First hole band in a continuum model of alternately twisted trilayer WSe₂ at 3°

Take a moiré period of 6.3 nm and a mass of 0.43 mₑ, rounded so that a wave p = (h, j), in reciprocal vectors 60° apart, costs 118|p|² = 118(h² + hj + j²) meV. Summing over g = (1, 0), (−1, 1), (0, −1), and with illustrative couplings, one valley's holes see −16 Σ cos(g·r + 108°) in layer 1, −32 Σ cos(g·r − 108°) in layer 2 and −16 Σ cos(g·r + 108°) in layer 3. Tunnelling out of layer 2 multiplies by −18 Σ exp(iq·r), over q = (−1/3, −1/3), (2/3, −1/3), (−1/3, 2/3). Bloch vector k has p = k + G + K in layers 1 and 3 and k + G − K in layer 2, with K = (1/3, 1/3). G is any reciprocal vector. With bands E₁(k) ≤ E₂(k) ≤ …, bound the first one's width W and the gap Δ = min E₂ − max E₁, and test whether the band is topological.

Bounds not marked as approximate are rounded outwards (lower ones down, upper ones up), scaled squared distances up and margins down. Percentages and bounds on W and Δ come from the printed numbers.

The potential is at least −94 and the tunnelling at most 76.4 in norm, so H ≥ 118|p|² − 170.4. Using that on the waves beyond a cutoff, in the Schur complement, gives a lower matrix to set against Ritz's. At Γ and ±K, combine each wave with its turns by 120°, which takes (1, 0) to (−1, 1), and by 240°, weighted by 1, ωᵐ and ω²ᵐ, with ω = exp(2πi/3). H conserves this rotation index m, and the waves with |p|² ≤ 1/3 give these small matrices:

k | m | layer: diagonal entry | size of coupling | lowest level ≤ | with more waves
Γ | 0 | 1: 118/3 − 16 cos 108° ≈ 44.28; 2: 118/3 − 32 cos 108° ≈ 49.22; 3: 118/3 − 16 cos 108° ≈ 44.28 | 36, 36 | −4.2 | [−7.1, −7.0]
Γ | 1 | 1: 118/3 − 16 cos 228° ≈ 50.04; 2: 118/3 − 32 cos 228° ≈ 60.75; 3: 118/3 − 16 cos 228° ≈ 50.04 | 18, 18 | 29.4 | [16.1, 16.2]
Γ | 2 | 1: 118/3 − 16 cos 348° ≈ 23.68; 2: 118/3 − 32 cos 348° ≈ 8.03; 3: 118/3 − 16 cos 348° ≈ 23.68 | 18, 18 | −10.7 | [−14.2, −14.1]
K | 0 | 1: 118/3 − 16 cos 108° ≈ 44.28; 2: 0; 3: 118/3 − 16 cos 108° ≈ 44.28 | 18√3, 18√3 | −27.1 | [−34.7, −34.6]
K | 1 | 1: 118/3 − 16 cos 348° ≈ 23.68; 3: 118/3 − 16 cos 348° ≈ 23.68 | 0 | 23.7 | [11.7, 11.8]
K | 2 | 1: 118/3 − 16 cos 228° ≈ 50.04; 3: 118/3 − 16 cos 228° ≈ 50.04 | 0 | 50.1 | [29.3, 29.4]
−K | 0 | 1: 0; 2: 118/3 − 32 cos 108° ≈ 49.22; 3: 0 | 18√3, 18√3 | −25.8 | [−28.9, −28.8]
−K | 1 | 2: 118/3 − 32 cos 348° ≈ 8.03 | – | 8.1 | [−8.3, −8.2]
−K | 2 | 2: 118/3 − 32 cos 228° ≈ 60.75 | – | 60.8 | [34.7, 34.8]

In the whole zone |k| ≤ 1/√3, and one lower matrix serves for all levels below 13 if the omitted waves lie higher:

waves | omitted waves at least | upper − lower for E₁ and E₂ at the corners
36 | 118(√(13/3) − 1/√3)² − 170.4 ≈ 97 | up to about 2.4
63 | 118(√(19/3) − 1/√3)² − 170.4 ≈ 273 | up to about 0.045
108 | 118(√(31/3) − 1/√3)² − 170.4 ≈ 650 | up to about 9.7×10⁻⁵

The rotations and a mirror with complex conjugation leave 1/6 of the zone, a triangle with corners Γ = (0, 0), K′ = (2/3, −1/3) and K = (1/3, 1/3) (K′ is equivalent to −K). Cut it into cells, and let μ ≤ E₁ be the lower matrix's least eigenvalue. For any point c, μ − 118|k − c|² is concave in k, so its least value at the corners bounds the whole cell. With rounded entries, four triangles give E₁ ≥ −38.1:

corners | μ there | c | 118 × squared distance to c | least difference
Γ, (1/3, −1/6), (1/6, 1/6) | −14.2, −24.8, −28.3 | (0.22, 0.06) | 7.7, 4.6, 1.1 | −29.4
(1/6, 1/6), (1/3, −1/6), K | −28.3, −24.8, −34.7 | (0.33, 0.17) | 3.3, 13.3, 3.3 | −38.1
(1/3, −1/6), (1/2, 0), K | −24.8, −30.5, −34.7 | (0.33, 0.17) | 13.3, 3.5, 3.3 | −38.1
(1/3, −1/6), K′, (1/2, 0) | −24.8, −28.9, −30.5 | (0.57, −0.14) | 7.5, 3.4, 1.8 | −32.3

From above, freeze each cell's lowest state at its centre. Its energy is convex in k, so the corners prove E₁ ≤ −10.3:

corners | frozen state's energy there
Γ, (1/6, −1/12), (1/6, 1/6) | −10.3, −16.3, −24.9
(1/6, −1/12), (1/3, −1/6), (1/6, 1/6) | −17.4, −21.5, −23.0
(1/6, 1/6), (1/3, −1/6), K | −27.5, −14.8, −31.1
(1/3, −1/6), K′, K | −20.8, −19.2, −20.7

E₂ is bounded from below like E₁, after adding to the lower matrix a large multiple of the projector on the centre's lowest state, which has rank one. Conversely, E₁ ≤ −34.625 at K, E₁ ≥ −14.129 at Γ and E₂ ≤ −8.283 at K′, so Δ ≤ 5.846 and W ≥ 20.496. The slack is the distance to that, as a share of it. Now bisect the worst cell repeatedly, each half keeping its parent's bound if that is better. Here the corner values and distances aren't rounded.

triangles, at most | min E₁ ≥ | max E₁ ≤ | min E₂ ≥ | W ≤ | slack | time
4 | −38.0 | −10.3 | −13.0 | 27.7 | 35% | 0.3 s
16 | −34.644 | −14.125 | −9.274 | 20.519 | 0.11% | 1.3 s
64 | −34.644 | −14.125 | −8.316 | 20.519 | 0.11% | 3.5 s

So 20.496 ≤ W ≤ 20.519 and 5.809 ≤ Δ ≤ 5.846 meV. The band is isolated, with Δ/W ≥ 0.28, and has m = 2, 0 and 0 at Γ, K and −K. Up to sign, their sum is the Chern number modulo 3, so it isn't zero.

As the phase varies from its 108°, these are the lowest state's m and the least margin by which it lies below the next:

phase | Γ | K | −K
10° | 0, by 61 | 0, by 78 | 0, by 53
40° | 0, by 46 | 0, by 71 | 0, by 47
70° | 0, by 22 | 0, by 57 | 0, by 36
100° | 2, by 1.9 | 0, by 47 | 0, by 23
130° | 2, by 16 | 0, by 43 | 0, by 17
160° | 2, by 13 | 0, by 43 | 0, by 19

So bands 1 and 2 touch at Γ between 70 and 100°.